Density-matrix conditions for a ring of 11 sites in the Hubbard model

The 11 sites have one orbital each, and the 11 bonds are 1–2–…–11 and 1–11. The Hamiltonian is H = −t Σ hᵢⱼ + U Σ nᵢ↑nᵢ↓, where hᵢⱼ = Σσ (c†ᵢσ cⱼσ + h.c.) hops along a bond. Here t = 1 and U = 2, so energies are in units of t.

We bound E₀, the lowest energy of this finite lattice model with 13 electrons and any spin, by minimizing ⟨H⟩ under conditions that every two-electron density matrix obeys. The dual solutions are verified in interval arithmetic.

Bounds are rounded outwards (lower ones down, upper ones up). Gaps, gains and their percentages come from the printed numbers.

The one-electron levels are −2, −1.683 (twice), −0.831 (twice), 0.285 (twice), 1.310 (twice) and 1.919 (twice), so 13 free electrons leave an open shell, with three in the two orbitals at 0.285. The best determinant found gives E₀ ≤ −5.5947 and a Lanczos vector of spin 1/2 over 152,460 determinants gives E₀ ≤ −6.2110, a correlation energy of 0.6163.

Averaged over spin rotations and the 22 permutations of the sites that preserve H, the one- and two-electron density matrices have 222 distinct entries, which fix ⟨H⟩ and are tied by ⟨Σnᵢ⟩ = 13 and ⟨c†c(Σnᵢ − 13)⟩ = 0. Condition D asks for ⟨A†A⟩ ≥ 0 for every combination A of products cc, which gives blocks of 66 singlet and 55 triplet pairs. Alone, it lets all 78 electron pairs take the ground state of two electrons with the one-body terms divided by 12. That energy is at least −0.3206 for a singlet and −0.3069 for a triplet, so E₀ ≥ 78×(−0.3206) = −25.0068. This puts 10.70 electrons in one orbital.

Q does the same for c†c†, and G for c†c less a constant, with 121 charge and 121 spin operators. T1 and T2 ask for ⟨A†A + AA†⟩ ≥ 0 with A made of ccc or of c†cc, in which three-electron terms cancel. Here their terms lie on at most two sites or on one of the 11 connected triples. Symmetry splits the blocks further.

conditions | largest block | seconds | E₀ ≥ | gap/correlation energy
DQ | 36 | 0.3 | −7.706 | 243%
DG | 61 | 1.0 | −6.744 | 86%
DQG | 61 | 1.0 | −6.4977 | 47%
DQG + T1 | 66 | 1.3 | −6.4663 | 41%
DQG + T2 terms within a bond | 61 | 1.3 | −6.4977 | 47%
DQG + T2 terms on any two sites | 171 | 2.9 | −6.4791 | 44%
DQG + T1 + T2 | 204 | 5.4 | −6.4068 | 32%
DQG at Sᶻ = ½, without the spin average | 121 | 8.8 | −6.3925 | 29%

The optima found violate the missing conditions by these lowest eigenvalues, for A with a unit vector of coefficients over distinct products of spin orbitals.

optimum | Q (singlet, triplet) | G (charge, spin) | T1 (spin ½, 3/2) | T2 (spin ½, 3/2)
D | −4.9, −4.9 | −18, −59 | −2.8, −1.7 | −17, −15
DQ | imposed | −0.21, −0.31 | −0.059, −0.012 | −0.28, −0.25
DG | −0.25, −0.017 | imposed | −0.036, ≥ 0 | −0.062, −0.013
DQG | imposed | imposed | −0.0062, ≥ 0 | −0.0098, −0.0078
DQG + T1 | imposed | imposed | imposed | −0.0073, −0.0087

A most violated T2 operator at the DQG optimum has 37%, 49% and 14% of its weight on one, two and three sites. Of the 0.0909 that T1 and T2 gain together, T1 alone brings 35% and T2 within bonds 0%. Taking one block out of DQG lowers its unrounded bound by 0.263 for G's spin block, 0.174 for Q's singlets, 0.078 for D's singlets, 0.058 for G's charge block and 0.020 for Q's triplets, and by under 0.001 for D's triplets. Some of the uncertified optimal moments compare with the symmetry-averaged trial state's as follows.

moment | DQ | DQG | all five | trial state
⟨n₁↑n₁↓⟩ | 0.214 | 0.268 | 0.279 | 0.290
⟨h₁₂⟩ | 1.128 | 1.127 | 1.141 | 1.145
⟨S₁·S₂⟩ | −0.388 | −0.206 | −0.198 | −0.182
natural occupation 6 | 1.529 | 1.494 | 1.494 | 1.477
natural occupation 7 | 1.529 | 1.494 | 1.494 | 1.477
natural occupation 8 | 0.058 | 0.085 | 0.062 | 0.067

As U varies, the first three rungs give these lower bounds.

U | best determinant | trial spin | E₀ ≤ | DQ | DG | DQG | last gap/correlation energy
−4 | −29.492 | 1/2 | −31.201 | −153.113 | −32.722 | −32.476 | 75%
1 | −9.387 | 1/2 | −9.547 | −10.172 | −9.716 | −9.632 | 53%
2 | −5.5947 | 1/2 | −6.2110 | −7.706 | −6.744 | −6.4977 | 47%
4 | 1.392 | 1/2 | −0.330 | −3.237 | −1.961 | −1.110 | 45%
8 | 11.443 | 1/2 | 9.530 | 5.143 | 5.204 | 8.069 | 76%
16 | 28.089 | 1/2 | 26.793 | 21.398 | 16.515 | 24.754 | 157%